Moment hierarchy for the mixed-spin (5/2, 3/2) Heisenberg model on the pendant-spin quartz net, J = (1, 1)

Spins 5/2 (A sites) and 3/2 (B sites) sit on the infinite quartz net with one extra site hanging from every site. Its 3D cell has six sites (A1 to A3, B1 to B3), and A2(−1,−1,0) is A2 shifted by (−1,−1,0) cells. Each cell's nine bonds form two symmetry classes:
class 1, J₁ = 1: A1–A2, A1–A2(−1,−1,0), A1–A3(0,0,1), A1–A3(0,−1,1), A2–A3, A2–A3(1,0,0) (making a connected net)
class 2, J₂ = 1: A1–B1, A2–B2, A3–B3 (to the pendant sites, making dimers)
H = Σ J Sᵢ·Sⱼ counts each bond once, with ħ = 1. Bound the ground-state energy per site, e.

Bounds and proved ranges are rounded outwards (lower ends down, upper ends up). Gaps and percentages come from the printed numbers.

Let c₁, c₂ be the means of ⟨S·S⟩ over each class. Then e = c₁ + 0.5 c₂. Squares give a first bound. Their four-spin terms cancel by S×S = iS, and an unbonded pair is given its extreme S·S.
Let S be A1's spin, and L₁ the sum over A2, A2(−1,−1,0), A3(0,0,1), A3(0,−1,1) and L₂ the spin of B1. For U = −6.9 S − 1.2 L₁ − 2.5 L₂ + iS×(0.5 L₁ + L₂) and V = 17.3 + S·(0.5 L₁ + L₂),
  0 ≤ U†·U + V² = 715.8775 + 39.31 S·L₁ + 76.9 S·L₂ + 3.6275 L₁² + 14.75 L₁·L₂ + 15L₂².
On average S·L₁ = 4c₁, S·L₂ = c₂, L₁² ≤ 110, L₁·L₂ ≤ 15 and L₂² = 3.75, so 157.24 c₁ + 76.9 c₂ ≥ −1392.4025.
Multiplying by 0.00636 gives e ≥ −8.85568 + R, with the remainder R = −0.00005 c₁ + 0.01092 c₂ (rounded away from zero). Since c₁ ≤ 25/4 and c₂ ≥ −21/4, R ≥ −0.05765. So e ≥ −8.9134.

Any state bounds e from above. These repeat a unit along the given cell vectors, perhaps with commuting or disjoint gates on top, so that interval arithmetic can evaluate them on the infinite lattice.
optimized unit | repeated by | e ≤
twelve unentangled spins | (1,0,0) (0,1,0) (0,0,2) | −8.125 + 10⁻⁶
twelve spins with 18 commuting gates exp(−iθSᶻSᶻ), one a bond, in local axes | (1,0,0) (0,1,0) (0,0,2) | −8.5427
three 6-site and six 1-site clusters | (1,2,0) (1,0,0) (0,0,2) | −8.3093
three 6-site and six 1-site clusters joined by six 2-site gates | (1,2,0) (1,0,0) (0,0,2) | −8.3872

The matrix ⟨P†Q⟩ over any list of operators is positive semidefinite in every state. A ground state averaged over symmetries keeps its energy, so entries can be equated under translations and 12 point operations, and many vanish or coincide by spin symmetries and time reversal. Optimizing over the remaining entries, or moments, is a semidefinite program, whose dual certificate is verified in interval arithmetic. Lists are centred on A1 and B1, with 1 included, and reach is the sum of an operator's sites' distances from the centre, in bonds. For example, with A1, A2, B1 as sites 0 to 2, the matrix's real part, summed over components, includes
P \ Q | S₀ | S₁ | S₂ | iS₀×S₁ | iS₀×S₂
S₀ | 35/4 | c₁ | c₂ | −c₁ | −c₂
S₁ | c₁ | 35/4 | ⟨S₁·S₂⟩ | c₁ | 0
S₂ | c₂ | ⟨S₁·S₂⟩ | 15/4 | 0 | c₂
iS₀×S₁ | −c₁ | c₁ | 0 | 1225/16 − c₁ − ⟨(S₀·S₁)²⟩ | (35/4)⟨S₁·S₂⟩ − Re⟨(S₀·S₁)(S₀·S₂)⟩
iS₀×S₂ | −c₂ | 0 | c₂ | (35/4)⟨S₁·S₂⟩ − Re⟨(S₀·S₁)(S₀·S₂)⟩ | 525/16 − c₂ − ⟨(S₀·S₂)²⟩

rung | operators added (how many at each centre) | moments | e ≥ | relative gap to −8.5427 | uncertified c₁, c₂ | seconds
1 | Sᵢ to reach 1 (6+2) | 6 | −11.6142 | 36% | −8.75, −5.73 | <0.1
2 | Sᵢ to reach 3 (64+22) | 123 | −11.6142 | 36% | −8.75, −5.73 | <0.1
3 | Sᵢ·Sⱼ on bonds to reach 5 (69+21) | 318 | −11.6142 | 36% | −8.75, −5.73 | <0.1
4 | Sᵢ×Sⱼ on bonds to reach 3 (21+5) | 398 | −8.7683 | 2.6% | −6.59, −4.36 | 0.2
5 | rank-2 SᵢSⱼ on bonds to reach 3 (21+5) | 398 | −8.7683 | 2.6% | −6.59, −4.36 | 0.2
6 | products of spins two steps apart to reach 2 (78+12) | 961 | −8.6612 | 1.4% | −6.53, −4.27 | 0.7
7 | three-spin products to reach 2 (40+0) | 1174 | −8.6584 | 1.4% | −6.52, −4.27 | 1
8 | Sᵢ to reach 4 (146+64); Sᵢ×Sⱼ on bonds to reach 7 (183+69); rank-2 SᵢSⱼ on bonds to reach 5 (69+21) | 4040 | −8.6252 | 0.97% | −6.50, −4.26 | 22
Rank 2 is the symmetric traceless part of the tensor product, and pairs two steps apart get all three products. Three-spin products live on connected triples, as Sᵢ(Sⱼ·Sₖ) and Sᵢ·(Sⱼ×Sₖ). The levels of a bond require c₂ ≥ −5.25, but rungs 1, 2 and 3 have −5.73, −5.73 and −5.73. Rung 4 has −4.36. Here and below, a list inherits the bound of any list that it contains, where that is higher than its own solve gave.

Starting from rung 7's −8.6584, each group of operators is either dropped or extended by one shell, and the extensions' gains were used to choose rung 8:
operators | e ≥ if dropped | next reach (how many) | moments | e ≥ if extended
Sᵢ | −8.8394 | 4 (146+64) | 1953 | −8.6366
Sᵢ·Sⱼ on bonds | −8.6731 | 7 (183+69) | 1871 | −8.6584
Sᵢ×Sⱼ on bonds | −8.7079 | 5 (69+21) | 1871 | −8.6384
rank-2 SᵢSⱼ on bonds | −8.6584 | 5 (69+21) | 1871 | −8.6584
products of spins two steps apart | −8.6859 | not run | – | –
three-spin products | −8.6612 | 3 (104+16) | 1830 | −8.6545
Dropping Sᵢ costs most, 0.181 or 156% of that rung's gap. Of the extensions that were run, that of Sᵢ gains most, 0.0218 or 19% of that rung's gap. Adding Sᵢ×Sⱼ on bonds gained 2.8459 at first, but only 0.0495 of that is lost by dropping them now.

Rung 8 raises the −8.9134 worked out above to −8.6252, with a separate certificate that isn't printed. So −8.6252 ≤ e ≤ −8.5427, which is 0.4177 to 0.5002 below the unentangled state's −8.125. Quantum Monte Carlo on 1296 sites at temperature 1/20 gives an uncertified −8.6044 ± 0.0020, 25% of the way from the lower bound to the upper. Minimizing and maximizing a mean under rung 7 and e ≤ −8.5427 bounds it too.
symmetry-averaged mean | rung 8, uncertified | best trial state | proved range
c₁ | −6.497 | −6.459 | −6.658 to −6.214
c₂ | −4.257 | −4.168 | −4.656 to −3.769
S·S on A1–A3 (2 steps) | 5.868 | not run | 5.214 to 6.204
S·S on A1–B2 (2 steps) | 3.638 | not run | 3.322 to 3.737
S·S on A1–A2(−1,0,0) (3 steps) | −5.814 | not run | −6.408 to −4.905
S·S on A1–A1(0,0,1) (3 steps) | −5.815 | not run | −6.751 to −4.500
S·S on A1–A1(1,0,0) (4 steps) | 5.792 | not run | not run

At other values of J₂, rung 7 and a state with commuting gates, its repeating unit and angles chosen afresh for each row, give these bounds, beside the rung's uncertified means:
J₂ | e ≥ | e ≤ | relative gap | c₁ | c₂ | S·S on A1–A3
0.25 | −7.1303 | −7.0378 | 1.3% | −6.65 | −3.84 | 5.99
0.5 | −7.6216 | −7.5248 | 1.3% | −6.62 | −4.01 | 5.98
0.75 | −8.1320 | −8.0273 | 1.3% | −6.58 | −4.15 | 5.95
1.25 | −9.1981 | −9.0686 | 1.4% | −6.47 | −4.36 | 5.87
1.5 | −9.7489 | −9.6033 | 1.5% | −6.41 | −4.45 | 5.82
2 | −10.8777 | −10.6934 | 1.7% | −6.30 | −4.58 | 5.71